Is there a gap in a qutrit chain with the moves 01 ↔ 02 and 10 ↔ 20?

Each site of an infinite chain has the states |0⟩, |1⟩, |2⟩, and H = Σhᵢ, where hᵢ acts on 2 consecutive sites as P₁ + P₂ + (1/2)P₃, with orthogonal projectors on
P₁: |01⟩ + |02⟩
P₂: |10⟩ + 2|20⟩
P₃: |00⟩
Bound Δ, the infimum of the positive spectrum over all finite defects and domain walls between zero-energy states.

All bounds are rounded outwards (lower ones down, upper ones up). The percentage width comes from the printed bounds.

The moves conserve the count N(1) + N(2). Up to period 3, the repeating patterns on which no term acts are 1, 2, 12, 112 and 122.

Upper bounds. H maps a finite defect in such patterns only to other shapes and positions of it, and any positive level among these is at least Δ. A search of hundreds of defects for low levels gave these examples:
- …111 0 111…, …111 20 111…, …111 02 111… and …111 202 111… form a closed class, which stays in place. On it 10H = [[7,4,5,0], [4,13,0,5], [5,0,7,4], [0,5,4,13]]. Here there is 1 zero mode, and the next level is 1.
- …111 00 111…, …111 200 111…, …111 002 111… and …111 2002 111… form a closed class, which stays in place. On it 10H = [[12,4,5,0], [4,18,0,5], [5,0,12,4], [0,5,4,18]]. Here the lowest level is 1/2.
- …111 010 111… belongs to a closed class of 8 shapes, which stays in place. Here the lowest level is (10 − 3√10)/10 ≤ 0.0513168.

On 3 sites, h₁+h₂ splits the strings on which it acts into connected classes:
000: 1
001 002 (and 1 more with this spectrum): [[2,1], [1,2]]/2, eigenvalues 1/2, 3/2
010 020: [[7,9], [9,13]]/10, characteristic polynomial 10x² − 20x + 1, eigenvalues (10 − 3√10)/10, (10 + 3√10)/10
011 021 (and 3 more with this spectrum): [[1,1], [1,1]]/2, eigenvalues 0, 1
101 102 201 202: [[7,5,4,0], [5,7,0,4], [4,0,13,5], [0,4,5,13]]/10, eigenvalues 0, 1 (×2), 2

A short certificate, checked exactly, is M = {h₁,h₂} + ΣᵢΣ_P aᵢ(P) g(P) Pᵢ ≥ 0, where h = Σg(P) P:
projector | g | a₁, a₂ | g − Σa
P₁ | 1 | 0.95, 0.01 | 0.04
P₂ | 1 | 0.01, 0.95 | 0.04
P₃ | 1/2 | 0.2, 0.26 | 0.04
The anticommutators have total weight 1 at distance 1, as in H², and farther terms commute and have products ≥ 0. So the translates of M add up to at most H² − 0.04H, and Δ ≥ 0.04. On each class of connected states on which a term acts, M is
000: 73/100
001 002: [[121,101], [101,121]]/200, eigenvalues 1/10, 111/100
010 020: [[253,351], [351,487]]/200, characteristic polynomial 4000x² − 14800x + 1, eigenvalues 0.0000676, 3.70
011 021 (and 3 more with this spectrum): [[19,19], [19,19]]/40, eigenvalues 0, 19/20
100 200: [[166,202], [202,469]]/500, eigenvalues 13/100, 57/50
101 102 201 202: [[207,205,404,400], [205,207,400,404], [404,400,813,805], [400,404,805,813]]/1000, eigenvalues 0, 1/100 (×2), 101/50

Lower bounds. Let εₘ be the least nonzero level of m consecutive terms with open ends. Terms more than 1 apart commute, so their products are ≥ 0, and ‖h‖ ≤ 1. Squaring the block and adding its translates, as Knabe did, then gives Δ ≥ (mεₘ − 1)/(m − 1), which no length below makes positive. More flexibly, a semidefinite program makes Σᵢⱼhᵢhⱼ/(m − |i − j|) − γΣhᵢ/m + Y⊗1 − 1⊗Y ≥ 0 on the block, where Y acts on the excited states of m − 1 terms, within each class of strings that they connect. Over all translates Y cancels and only distant products are missing, so H² ≥ γH and Δ ≥ γ.
m | largest matrix | εₘ ≥ | in the class of | unknowns in Y | γ | seconds
2 | 4 | 0.0513 | 010 | 3 | 0.0513166 | 0.02
3 | 4 | 0.0513 | 0101 | – | not run | <0.01
4 | 8 | 0.0513 | 01011 | – | not run | 0.02
5 | 16 | 0.0513 | 010110 | – | not run | 0.04
6 | 16 | 0.0513 | 0101101 | – | not run | 0.1
7 | 32 | 0.0513 | 01011011 | – | not run | 0.2

What mattered at m = 2. Each version of that inequality is limited by a worst block state (uncertified), whose products at distance 0, 1, … add up to about the best γ, in units of its energy.
version | % of its energy in the leading parts of h | products by distance | γ
Y = 0 | P₁: 50, P₂: 50 | 1.000, −1.897 | none
full | P₁: 50, P₂: 50 | 1.0000, −0.9487 | 0.0513166

So 0.0513166 ≤ Δ ≤ 0.0513168, a width of under 0.001% of the upper bound.